A massless particle in the Morse potential in two dimensions: local-energy bounds for a nonlocal operator

In the continuum in two dimensions (ħ = c = 1), H = |p| + V(r), where |p| = √(−∇²) and V = 80(2e^(−2r) − 2e^(−r)). Bound the lowest level E for m = 0, |m| = 1 and |m| = 3. Gaps are relative to the binding energy.

Bounds are rounded outwards (lower ones down, upper ones up). Gaps come from the printed numbers.

Dividing out r^|m| turns each sector into the radial problem in D = 2 + 2|m| dimensions. The kernel of |p| is negative off the diagonal, so Barta's inequality survives: E ≥ inf L, with L = V + (|p|ψ)/ψ, for any positive ψ. Take ψ = z^h Q(z), with z = a²/(a² + r²), h = (D + 1)/2 and a polynomial Q. Since z^h is the Poisson kernel, |p| acts on it by a derivative in a, and further derivatives give |p|z^(h+j) = z^h Tⱼ(z)/a, with T₀ = 2hz − 1 and Tⱼ₊₁ = Tⱼ + [Tⱼ/2 − (1 − z)(hTⱼ + zTⱼ′)]/(h + j). For each number of terms, a is chosen anew and linear programs choose Q, which is rounded to integers, and interval arithmetic proves each infimum. The tables show L at a few radii, the Ritz upper bound from the same functions, and the gap between the two bounds.

For m = 0, D = 2, and the recursion starts with T₀ = −1 + 3z, T₁ = −1/3 − 2z + 5z², T₂ = −1/5 − 3z/5 − 3z² + 7z³ and T₃ = −1/7 − 12z/35 − 6z²/7 − 4z³ + 9z⁴.
- a = 1.2 and Q = 1 give L = V + (−5 + 15z)/6 ≥ −39, tightest at r ≈ 0.71. This ψ has ⟨|p|⟩ = 5/6 and ⟨V⟩ ≈ −32.282.
- a = 0.8 and Q = 24 − 23z give L = V + (−245 + 1770z − 1725z²)/(12Q) ≥ −38.5, tightest at r ≈ 0.71.
- a = 0.5 and Q = 11 − 26z + 16z² give L = V + (−166 + 2262z − 5340z² + 3360z³)/(15Q) ≥ −38.1, tightest at r ≈ 0.73.
- a = 1.5 and Q = 54 − 283z + 479z² − 249z³ give L = V + (−4178 + 110454z − 554100z² + 913290z³ − 470610z⁴)/(315Q) ≥ −37.9, tightest at r ≈ 0.71.
- a = 0.8 and Q = 97 − 1146z + 4981z² − 9251z³ + 7704z⁴ − 2384z⁵ give L ≥ −36.99, tightest at r ≈ 0.76.
terms | L(0.15) | L(0.4) | L(0.8) | L(2) | L(4) | lower | upper | gap | lower bound's time
1 | −17.6 | −33.9 | −38.7 | −18.9 | −3.5 | −39 | −31.44 | 21% | 6 ms
2 | −26.0 | −34.4 | −38.2 | −18.9 | −3.5 | −38.5 | −32.58 | 16% | 80 ms
3 | −18.2 | −36.0 | −37.9 | −19.1 | −3.7 | −38.1 | −34.61 | 9.5% | 0.1 s
4 | −26.4 | −34.2 | −37.6 | −20.6 | −2.6 | −37.9 | −35.68 | 6.0% | 0.2 s
6 | −24.50 | −36.94 | −36.97 | −19.38 | −2.80 | −36.99 | −36.608 | 1.0% | 1.7 s
With up to eight terms Ritz reaches −36.684, which leaves a gap of 0.83% of the binding energy, itself about 36.7.

For |m| = 1, D = 4, and the recursion starts with T₀ = −1 + 5z, T₁ = −1/5 − 2z + 7z², T₂ = −3/35 − 3z/7 − 3z² + 9z³ and T₃ = −1/21 − 4z/21 − 2z²/3 − 4z³ + 11z⁴.
- a = 1 and Q = 1 give L = V + (−1 + 5z) ≥ −37.7, tightest at r ≈ 0.74. This ψ has ⟨|p|⟩ = 2 and ⟨V⟩ ≈ −35.305.
- a = 0.8 and Q = 21 − 20z give L = V + (−85 + 725z − 700z²)/(4Q) ≥ −37.5, tightest at r ≈ 0.73.
- a = 0.5 and Q = 4 − 11z + 8z² give L = V + (−174 + 2700z − 7070z² + 5040z³)/(35Q) ≥ −37.1, tightest at r ≈ 0.75.
- a = 1.2 and Q = 15 − 94z + 187z² − 107z³ give L = V + (−749 + 21340z − 120505z² + 221655z³ − 123585z⁴)/(126Q) ≥ −36.83, tightest at r ≈ 0.76.
- a = 0.8 and Q = 67 − 774z + 3309z² − 6158z³ + 5190z⁴ − 1633z⁵ give L ≥ −36.2, tightest at r ≈ 0.47 and 0.78.
terms | L(0.15) | L(0.4) | L(0.8) | L(2) | L(4) | lower | upper | gap | lower bound's time
1 | −15.3 | −32.0 | −37.5 | −18.7 | −3.6 | −37.7 | −33.30 | 12% | 6 ms
2 | −24.8 | −33.0 | −37.3 | −18.7 | −3.6 | −37.5 | −33.72 | 11% | 70 ms
3 | −8.3 | −36.8 | −37.0 | −19.0 | −3.9 | −37.1 | −34.93 | 6.0% | 0.1 s
4 | −24.81 | −32.59 | −36.79 | −18.98 | −2.59 | −36.83 | −35.756 | 3.0% | 0.2 s
6 | −19.48 | −35.68 | −36.19 | −18.31 | −2.75 | −36.2 | −35.959 | 0.67% | 1.4 s
With up to eight terms Ritz reaches −35.998, which leaves a gap of 0.56% of the binding energy, itself about 36.0.

For |m| = 3, D = 8, and the recursion starts with T₀ = −1 + 9z, T₁ = −1/9 − 2z + 11z², T₂ = −1/33 − 3z/11 − 3z² + 13z³ and T₃ = −5/429 − 12z/143 − 6z²/13 − 4z³ + 15z⁴.
- a = 1 and Q = 1 give L = V + (−1 + 9z) ≥ −35.2, tightest at r ≈ 0.77. This ψ has ⟨|p|⟩ = 4 and ⟨V⟩ ≈ −36.348.
- a = 0.6 and Q = 6 − 16z + 11z² give L = V + (−205 + 3735z − 9405z² + 6435z³)/(27Q) ≥ −34.68, tightest at r ≈ 0.79.
- a = 1.2 and Q = 22 − 124z + 224z² − 121z³ give L = V + (−87515 + 2542230z − 12742290z² + 21853260z³ − 11679525z⁴)/(7722Q) ≥ −34.46, tightest at r ≈ 0.79.
- a = 1 and Q = 1 + 793z − 6487z² + 19006z³ − 22704z⁴ + 9500z⁵ give L ≥ −34.09, tightest at r ≈ 0.51 and 0.83.
- With two terms the search removed under 15% of the error, so no bound is listed.
terms | L(0.15) | L(0.5) | L(1) | L(2) | L(5) | lower | upper | gap | lower bound's time
1 | −11.4 | −32.0 | −33.7 | −17.9 | −1.7 | −35.2 | −32.34 | 8.4% | 5 ms
3 | −0.58 | −33.77 | −33.64 | −18.39 | −2.06 | −34.68 | −33.411 | 3.7% | 0.1 s
4 | −23.71 | −32.21 | −33.92 | −16.72 | −0.94 | −34.46 | −33.769 | 2.0% | 0.2 s
6 | −4.21 | −34.07 | −33.95 | −17.01 | −2.04 | −34.09 | −33.950 | 0.41% | 0.6 s
With up to eight terms Ritz reaches −33.957, which leaves a gap of 0.39% of the binding energy, itself about 34.0.

The step from m = 0 to |m| = 1 is between 0.48 and 1.00.